Contact forces on a line: energy bounds for ABCD with masses 2 : 1 : 1 : 1

Particles on a continuous line, at zero total momentum, have H = Σpᵢ²/2mᵢ − Σgᵢⱼ δ(xᵢ − xⱼ), with ħ = 1, masses m_A = 2, m_B = 1, m_C = 1 and m_D = 1, and couplings g_AB = 3, g_AC = 3, g_AD = 0, g_BC = 3, g_BD = 2 and g_CD = 2. Bound the bottom E of the spectrum of ABCD, and test its stability.

Bounds given as decimals are rounded outwards (lower ones down, upper ones up), and decimal values of ε down. Percentages come from the printed numbers.

Pairs. If the kinetic energy is shared out as Σaᵢⱼpᵢⱼ², with pᵢⱼ conjugate to xᵢ − xⱼ, each attractive pair contributes at least −g²/4a. With μ the reduced mass, the naive a = 1/(6μ) drops the pairs' overall motion, and Hall and Post's a = (mᵢ + mⱼ)/(2μΣm) does not. Their optimized version also mixes spectators' momenta into each pᵢⱼ (particles are numbered alphabetically). Percentages are gaps to the best upper bound, relative to its size.
The attractive pairs AB, AC, BC, BD and CD get a = (1/4, 1/4, 1/3, 1/3, 1/3) and E ≥ −9 − 9 − 27/4 − 3 − 3 = −123/4 (106%), or a = (9/20, 9/20, 2/5, 2/5, 2/5) and E ≥ −5 − 5 − 45/8 − 5/2 − 5/2 = −165/8 (38%). With p₁₂ = (p₁ − p₂)/2 + (1/10)p₃ + (1/35)p₄, p₁₃ = (p₁ − p₃)/2 + (1/10)p₂ + (1/35)p₄, p₂₃ = (p₂ − p₃)/2, p₂₄ = (p₂ − p₄)/2 + (35/144)p₁ + (5/24)p₃ and p₃₄ = (p₃ − p₄)/2 + (35/144)p₁ + (5/24)p₂, the shares can be a = (0.4981, 0.4981, 0.5600, 0.4780, 0.4780), rounded down, and E ≥ −17.24 (16%).

Orderings. Cut space into the orderings of the particles, and split each contact's g into shares y and y′ for the two orderings that meet there. In one ordering, give the particles numbers u that step up by y from left to right. Completing the squares |∂ᵢΨ + 2mᵢuᵢΨ|², with Σmu shifted to 0, absorbs those shares and leaves the energy ε = −2[Σmu² − (Σmu)²/Σm], so E ≥ min ε. One choice is y = g/2. Another is Barta's, 2mᵢuᵢ = −∂ᵢ ln ψ for ψ = exp(−Σκᵢⱼ|xᵢ − xⱼ|) with κ = μg, and then ε is ψ's local energy. Mirror images are counted together.
Here κ = 2 (AB), 2 (AC), 0 (AD), 3/2 (BC), 1 (BD) and 1 (CD).
ordering | ε for y = g/2 | 2mu from ψ | its ε
ABCD | −128/5 | −4, −1/2, 5/2, 2 | −37/4
ABDC | −19 | −4, −1/2, 0, 9/2 | −57/4
ACBD | −128/5 | −4, −1/2, 5/2, 2 | −37/4
ACDB | −19 | −4, −1/2, 0, 9/2 | −57/4
ADBC | −48/5 | −4, −2, 3/2, 9/2 | −69/4
ADCB | −48/5 | −4, −2, 3/2, 9/2 | −69/4
BACD | −19 | −9/2, 0, 5/2, 2 | −61/4
BADC | −32/5 | −9/2, 0, 0, 9/2 | −81/4
BCAD | −72/5 | −9/2, −3/2, 4, 2 | −69/4
BDAC | −32/5 | −9/2, 0, 0, 9/2 | −81/4
CABD | −19 | −9/2, 0, 5/2, 2 | −61/4
CBAD | −72/5 | −9/2, −3/2, 4, 2 | −69/4
Halving is limited by ABCD, where u = (0, 3/2, 3, 4) and E ≥ −2[109/4 − (17/2)²/5] = −128/5 (72%). Barta's choice is limited by BADC, and gives E ≥ −81/4 (36%).

Best shares. Maximizing min ε, with y + y′ ≥ g at each contact, is a convex problem, whose solution is rounded here. The last column compares its multipliers with the orderings' probabilities in the best one-term trial state, each rounded so that they add up to 1.
ordering | y | ε | probability
ABCD | 1.16, 1.5, 0.15 | −15.06 | 0.089 / 0.111
ABDC | 1.08, 0.41, 1.85 | −15.12 | 0.062 / 0.062
ACBD | 1.16, 1.5, 0.15 | −15.06 | 0.089 / 0.111
ACDB | 1.08, 0.41, 1.85 | −15.12 | 0.062 / 0.062
ADBC | −0.05, 1.59, 1.5 | −15.03 | 0.055 / 0.051
ADCB | −0.05, 1.59, 1.5 | −15.03 | 0.055 / 0.051
BACD | 1.84, 1.46, 0.05 | −15.09 | 0.115 / 0.116
BADC | 1.92, 0, 1.95 | −14.98 | 0.075 / 0.064
BCAD | 1.5, 1.54, 0.05 | −15.03 | 0.104 / 0.096
BDAC | 1.95, 0, 1.92 | −14.98 | 0.075 / 0.064
CABD | 1.84, 1.46, 0.05 | −15.09 | 0.115 / 0.116
CBAD | 1.5, 1.54, 0.05 | −15.03 | 0.104 / 0.096
So E ≥ −15.12, and with six decimals in y, E ≥ −15.05 (0.94%, 0.09 s).

Upper bounds. The state exp(−Σ c × gap between neighbours) is continuous if each rate c depends only on the two groups that the gap separates, and an ordering then has weight Π1/c, as does its mirror image.
Barta's ψ has c = 4 (A|BCD), 9/2 (B|ACD), 9/2 (C|ABD), 2 (D|ABC), 9/2 (AB|CD), 9/2 (AC|BD) and 6 (AD|BC), and the weighted mean of its ε gives E ≤ −14.58. Rates (4.5, 4.3, 4.3, 2.4, 4.8, 4.8, 5.8) give −14.82, and a sum of six such terms gives −14.91 (7.4 s).

Result. The same method bounds the fragments, whose energies are the break-up thresholds. For the whole cluster, −15.05 ≤ E ≤ −14.91. The thresholds obey E(ABC) ≥ −11.01, E(BCD) ≥ −5.55, E(ABD) ≥ −4.32 and E(ACD) ≥ −4.32, and the rest are no lower than the last, so ABCD is stable by at least 3.9.